Moment hierarchy for the spin-1/2 Heisenberg model on the triangle-decorated body-centred cubic lattice, J = (1, 1)

Spins 1/2 sit on the infinite body-centred cubic lattice with an extra site joined to both ends of every bond. Its 3D cell has five sites (A, B1 to B4), and A(1,0,0) is A shifted by (1,0,0) cells. Each cell's twelve bonds form two symmetry classes:
class 1, J₁ = 1: A–A(1,0,0), A–A(0,1,0), A–A(0,0,1), A–A(1,1,1) (original bonds, making a connected net)
class 2, J₂ = 1: A–B1, A–B1(0,0,−1), A–B2, A–B2(1,0,0), A–B3, A–B3(−1,−1,−1), A–B4, A–B4(0,1,0) (making a connected net)
H = Σ J Sᵢ·Sⱼ counts each bond once, with ħ = 1. Bound the ground-state energy per site, e.

Bounds and proved ranges are rounded outwards (lower ends down, upper ends up), and a tiny safety margin can shift even round values. Gaps and percentages come from the printed numbers.

Let c₁, c₂ be the means of ⟨S·S⟩ over each class. Then e = 0.8 c₁ + 1.6 c₂. Adding angular momenta shows c₁ + 2c₂ ≥ −3/4 on a triangle (A, B1, A(0,0,1)). Multiplying by 0.8 gives e ≥ −0.6000.

Any state bounds e from above. These repeat a unit along the given cell vectors, perhaps with commuting or disjoint gates on top, so that interval arithmetic can evaluate them on the infinite lattice.
optimized unit | repeated by | e ≤
ten unentangled spins | (1,1,0) (1,0,1) (0,1,1) | −0.3 + 10⁻⁶
ten spins with 24 commuting gates exp(−iθSᶻSᶻ), one a bond, in local axes | (1,1,0) (1,0,1) (0,1,1) | −0.3768
one 10-site cluster | (1,1,0) (1,0,1) (0,1,1) | −0.3480
one 10-site cluster joined by two 4-site gates | (1,1,0) (1,0,1) (0,1,1) | −0.3759

The matrix ⟨P†Q⟩ over any list of operators is positive semidefinite in every state. A ground state averaged over symmetries keeps its energy, so entries can be equated under translations and 48 point operations, and many vanish or coincide by spin symmetries and time reversal. Optimizing over the remaining entries, or moments, is a semidefinite program, whose dual certificate is verified in interval arithmetic. Lists are centred on A and B1, with 1 included, and reach is the sum of an operator's sites' distances from the centre, in bonds. For example, with A, A(1,0,0), B1 as sites 0 to 2, the matrix's real part, summed over components, includes
P \ Q | S₀ | S₁ | S₂ | iS₀×S₁ | iS₀×S₂
S₀ | 3/4 | c₁ | c₂ | −c₁ | −c₂
S₁ | c₁ | 3/4 | ⟨S₁·S₂⟩ | c₁ | 0
S₂ | c₂ | ⟨S₁·S₂⟩ | 3/4 | 0 | c₂
iS₀×S₁ | −c₁ | c₁ | 0 | 3/8 − (1/2)c₁ | (1/2)⟨S₁·S₂⟩
iS₀×S₂ | −c₂ | 0 | c₂ | (1/2)⟨S₁·S₂⟩ | 3/8 − (1/2)c₂

rung | operators added (how many at each centre) | moments | e ≥ | relative gap to −0.3768 | uncertified c₁, c₂ | seconds
1 | Sᵢ to reach 1 (17+3) | 11 | −0.9001 | 139% | −0.38, −0.38 | <0.1
2 | Sᵢ·Sⱼ on bonds to reach 2 (24+3) | 20 | −0.6001 | 59% | −0.16, −0.29 | <0.1
3 | Sᵢ×Sⱼ on bonds to reach 2 (24+3) | 38 | −0.5391 | 43% | −0.15, −0.26 | <0.1
4 | rank-2 SᵢSⱼ on bonds to reach 2 (24+3) | 38 | −0.5390 | 43% | −0.15, −0.26 | <0.1
5 | products of spins two steps apart to reach 2 (582+84) | 1077 | −0.4348 | 15% | −0.10, −0.22 | 3
6 | Sᵢ to reach 2 (99+31); Sᵢ·Sⱼ on bonds to reach 4 (192+57); Sᵢ×Sⱼ on bonds to reach 4 (192+57); rank-2 SᵢSⱼ on bonds to reach 4 (192+57) | 3184 | −0.4324 | 15% | −0.10, −0.22 | 47
Rank 2 is the symmetric traceless part of the tensor product, and pairs two steps apart get all three products. The levels of an eight-arm star require 8c₂ ≥ −2.5, but rung 1 has −3.04. Rung 2 has −2.32.

Starting from rung 5's −0.4348, each group of operators is either dropped or extended by one shell, and the extensions' gains were used to choose rung 6:
operators | e ≥ if dropped | next reach (how many) | moments | e ≥ if extended
Sᵢ | −0.4348 | 2 (99+31) | 1077 | −0.4342
Sᵢ·Sⱼ on bonds | −0.4388 | 3 (136+31) | 1540 | −0.4348
Sᵢ×Sⱼ on bonds | −0.4348 | 3 (136+31) | 1974 | −0.4348
rank-2 SᵢSⱼ on bonds | −0.4348 | 3 (136+31) | 2417 | −0.4348
products of spins two steps apart | −0.5390 | not run | – | –
Dropping products of spins two steps apart costs most, 0.1042 or 180% of that rung's gap. Of the extensions that were run, that of Sᵢ gains most, 0.0006 or 1.0% of that rung's gap. Adding Sᵢ·Sⱼ on bonds gained 0.3 at first, but only 0.004 of that is lost by dropping them now.

Rung 6 raises the −0.6000 worked out above to −0.4324, with a separate certificate that isn't printed. So −0.4324 ≤ e ≤ −0.3768, which is 0.0768 to 0.1324 below the unentangled state's −0.3. Minimizing and maximizing a mean under rung 5 and e ≤ −0.3768 bounds it too.
symmetry-averaged mean | rung 6, uncertified | best trial state | proved range
c₁ | −0.098 | 0.097 | −0.263 to 0.142
c₂ | −0.221 | −0.284 | −0.307 to −0.104
S·S on A–B1(1,0,0) (2 steps) | 0.051 | not run | −0.200 to 0.184
S·S on A–A(1,1,0) (2 steps) | 0.035 | not run | −0.276 to 0.247

At other values of the spin S, rung 5 and a state with commuting gates, its repeating unit and angles chosen afresh for each row, give these bounds, beside the rung's uncertified means, all divided by S²:
S | e/S² ≥ | e/S² ≤ | relative gap | c₁ | c₂ | S·S on A–B1(1,0,0)
1 | −1.5467 | −1.3292 | 16% | −0.45 | −0.74 | 0.13
3/2 | −1.4530 | −1.2845 | 13% | −0.46 | −0.68 | 0.16
2 | −1.4009 | −1.2629 | 11% | −0.47 | −0.64 | 0.18
5/2 | −1.3668 | −1.2501 | 9.3% | −0.47 | −0.62 | 0.20
3 | −1.3425 | −1.2416 | 8.1% | −0.47 | −0.60 | 0.22